Is there a gap in the truncated ν = 1/3 Haldane pseudopotential on a thin cylinder?

Spinless fermions fill an infinite row of Landau orbitals, at any filling, with H = Σ(nᵢnᵢ₊₂ + κqᵢ†qᵢ), qᵢ = cᵢ₊₁cᵢ₊₂ − λcᵢcᵢ₊₃, κ = 2 and λ = 1/3. Each nᵢnᵢ₊₂ is shared equally by the two four-site terms that contain it. In occupation numbers H = Σhᵢ, where hᵢ acts on 4 consecutive sites as (20/9)P₁ + (1/2)P₂ + (5/2)P₃ + (13/18)P₄ + (29/9)P₅, with orthogonal projectors on
P₁: 3|0110⟩ − |1001⟩
P₂: the span of |0101⟩, |1010⟩
P₃: the span of |0111⟩, |1110⟩
P₄: the span of |1011⟩, |1101⟩
P₅: |1111⟩
Bound Δ, the infimum of the positive spectrum over all finite defects and domain walls between zero-energy states.

All bounds are rounded outwards (lower ones down, upper ones up), and the certificate's g − Σa is rounded down. The percentage width comes from the printed bounds, as does the percentage after “at least”, which is rounded down.

The moves conserve the count N(1). Up to period 3, the repeating pattern on which no term acts is 0.

Upper bounds. H maps a finite defect in such patterns only to other shapes and positions of it, and any positive level among these is at least Δ. A search of hundreds of defects for low levels gave these examples:
- …000 11 000… and …000 1001 000… form a closed class, which stays in place. On it 9H = [[18,−6], [−6,2]]. Here there is 1 zero mode, and the next level is 20/9.
- …000 1011 000…, …000 11001 000… and …000 100101 000… form a closed class, which stays in place. On it 9H = [[29,−6,0], [−6,20,−6], [0,−6,11]]. Here the lowest level is (20 − 3√17)/9 ≤ 0.8479.
- …000 1100011 000…, …000 10010011 000…, …000 11001001 000…, …000 10001101 000…, …000 10110001 000… and …000 100101001 000… form a closed class, which stays in place. On it 9H = [[36,−6,−6,0,0,0], [−6,22,0,−6,0,−6], [−6,0,22,0,−6,−6], [0,−6,0,29,0,0], [0,0,−6,0,29,0], [0,−6,−6,0,0,13]]. Here the lowest level is at most 0.736904, a root of 729x⁴ − 8100x³ + 30825x² − 45662x + 19936.

On 5 sites, h₁+h₂ splits the strings on which it acts into connected classes:
00101 (and 1 more with this spectrum): 1/2
00110 01001 (and 1 more with this spectrum): [[18,−6], [−6,2]]/9, eigenvalues 0, 20/9
00111 (and 1 more with this spectrum): 5/2
01010 (and 1 more with this spectrum): 1
01011 (and 1 more with this spectrum): 11/9
01101 10011 (and 1 more with this spectrum): [[49,−12], [−12,4]]/18, eigenvalues 1/18, 26/9
01110: 5
01111 (and 1 more with this spectrum): 103/18
10111 (and 1 more with this spectrum): 29/9
11011: 13/9
11111: 58/9

On 7 sites, h₁+h₂+h₃+h₄ has these lowest classes:
0000101 (and 3 more with this spectrum): 1/2
0001010 (and 2 more with this spectrum): 1
0001011 (and 1 more with this spectrum): 11/9
0001101 0010011 (and 1 more with this spectrum): [[49,−12], [−12,4]]/18, eigenvalues 1/18, 26/9
0010101 (and 1 more with this spectrum): 3/2
0010110 0011001 0100101 (and 1 more with this spectrum): [[58,−12,0], [−12,40,−12], [0,−12,13]]/18, characteristic polynomial 1458x³ − 8991x² + 14877x − 4984, eigenvalues 0.447, 2.13, 3.59
0011010 0100110 0101001 (and 1 more with this spectrum): [[29,−6,0], [−6,20,−6], [0,−6,11]]/9, characteristic polynomial (9x − 20)(81x² − 360x + 247), eigenvalues (20 − 3√17)/9, 20/9, (20 + 3√17)/9
0101010 (and 1 more with this spectrum): 2
0101101 0110011 1001011 (and 1 more with this spectrum): [[71,−12,0], [−12,40,−12], [0,−12,26]]/18, characteristic polynomial 1458x³ − 11097x² + 24471x − 14968, eigenvalues 1.02, 2.40, 4.19
0110101 1001101 1010011 (and 1 more with this spectrum): [[67,−12,0], [−12,53,−12], [0,−12,13]]/18, characteristic polynomial (18x − 49)(324x² − 1512x + 707), eigenvalues (42 − √1057)/18, 49/18, (42 + √1057)/18

A short certificate, checked exactly, is M = 0.37{h₁,h₂} + 0.25{h₂,h₃} + 0.38{h₃,h₄} + 0.5{h₁,h₃} + 0.5{h₂,h₄} + {h₁,h₄} + ΣᵢΣ_P aᵢ(P) g(P) Pᵢ ≥ 0, where h = Σg(P) P:
projector | g | a₁, a₂, a₃, a₄ | g − Σa
P₁ | 20/9 | 0.65, 0.25, 0.3, 0.63 | 0.392
P₂ | 1/2 | 0.15, −0.1, −0.1, 0.16 | 0.39
P₃ | 5/2 | 1.4, −0.4, −0.4, 1.51 | 0.39
P₄ | 13/18 | 0.8, −0.6, −0.66, 0.79 | 0.392
P₅ | 29/9 | 3.2, −1.8, −1.8, 3.23 | 0.392
The anticommutators have total weight 1 at each distance up to 3, as in H², and farther terms commute and have products ≥ 0. So the translates of M add up to at most H² − 0.39H, and Δ ≥ 0.39. On the tightest classes of connected states on which a term acts, M is
0000101 (and 1 more with this spectrum): 2/25
0001010: 11/50
0001101 0010011: [[12249,−2068], [−2068,360]]/5400, eigenvalues 0.00196, 2.33
0010100: 1/40
0010110 0011001 0100101: eigenvalues 0.00170, 0.521, 3.82
0011010 0100110 0101001: [[5670,−3025,600], [−3025,4752,−2684], [600,−2684,1845]]/2700, eigenvalues 0.000186, 1.21, 3.33
0101000: 21/100
0101100 0110010 1001010: [[6024,−3115,600], [−3115,4890,−2720], [600,−2720,1884]]/2700, eigenvalues 0.0122, 1.28, 3.45
0110100 1001100 1010010: eigenvalues 0.00958, 0.602, 3.90
0110101 1001101 1010011: eigenvalues 0.112, 1.95, 7.06
1010000 (and 1 more with this spectrum): 3/40
1010110 1011001 1100101: eigenvalues 0.116, 1.84, 6.97
1011000 1100100: [[5796,−931], [−931,150]]/2700, eigenvalues 0.000164, 2.20
1011010 1100110 1101001: eigenvalues 0.298, 2.28, 5.54

Lower bounds. Let εₘ be the least nonzero level of m consecutive terms with open ends. Terms more than 3 apart commute, so their products are ≥ 0, and ‖h‖ ≤ 29/9. Squaring the block and adding its translates, as Knabe did, then gives Δ ≥ (mεₘ − 3² × 29/9)/(m − 3), which no length below makes positive. More flexibly, a semidefinite program makes Σᵢⱼhᵢhⱼ/(m − |i − j|) − γΣhᵢ/m + Y⊗1 − 1⊗Y ≥ 0 on the block, where Y acts on the excited states of m − 1 terms, within each class of strings that they connect. Over all translates Y cancels and only distant products are missing, so H² ≥ γH and Δ ≥ γ.
m | largest matrix | εₘ ≥ | in the class of | unknowns in Y | γ | seconds
4 | 3 | 1/18 | 0001101 | 58 | 0.527 | 0.3
5 | 6 | 0.0501 | 01100011 | 138 | 0.690 | 0.6
6 | 6 | 0.0501 | 001100011 | 327 | 0.725 | 1
7 | 10 | 0.0501 | 0001100011 | 760 | 0.7318 | 3
8 | 10 | 0.0501 | 00001100011 | 1756 | 0.736903 | 6
9 | 20 | 0.0501 | 000001100011 | – | not run | 1

What mattered at m = 8. Each version of that inequality is limited by a worst block state (uncertified), whose products at distance 0, 1, … add up to about the best γ, in units of its energy. With Y = 0 it has 37, 13, ≈0, <1, <1, ≈0, 13, 37% of its energy on successive terms (averaged over degenerate states), whereas Y forces equal shares.
version | % of its energy in the leading parts of h | products by distance | γ
Y = 0 | P₄: 73, P₁: 27 | 1.130, −1.208, ≈0, −0.029, ≈0, ≈0, ≈0, ≈0 | none
no products beyond distance 3 | P₂: 78, P₁: 18, P₄: 4 | 0.812, 0.393, −0.298, −0.326 | 0.581
full | P₂: 84, P₁: 14, P₄: 2 | 0.742, 0.412, −0.203, −0.218, ≈0, 0.004, ≈0, ≈0 | 0.736903

So 0.736903 ≤ Δ ≤ 0.736904, a width of under 0.001% of the upper bound. The level ε₉ ≤ 0.0502, with 38, 12, ≈0, ≈0, <1, ≈0, ≈0, 12, 38% of its energy on successive terms (averaged over its degenerate states), lies at least 93% below Δ: the ends put it inside the bulk gap.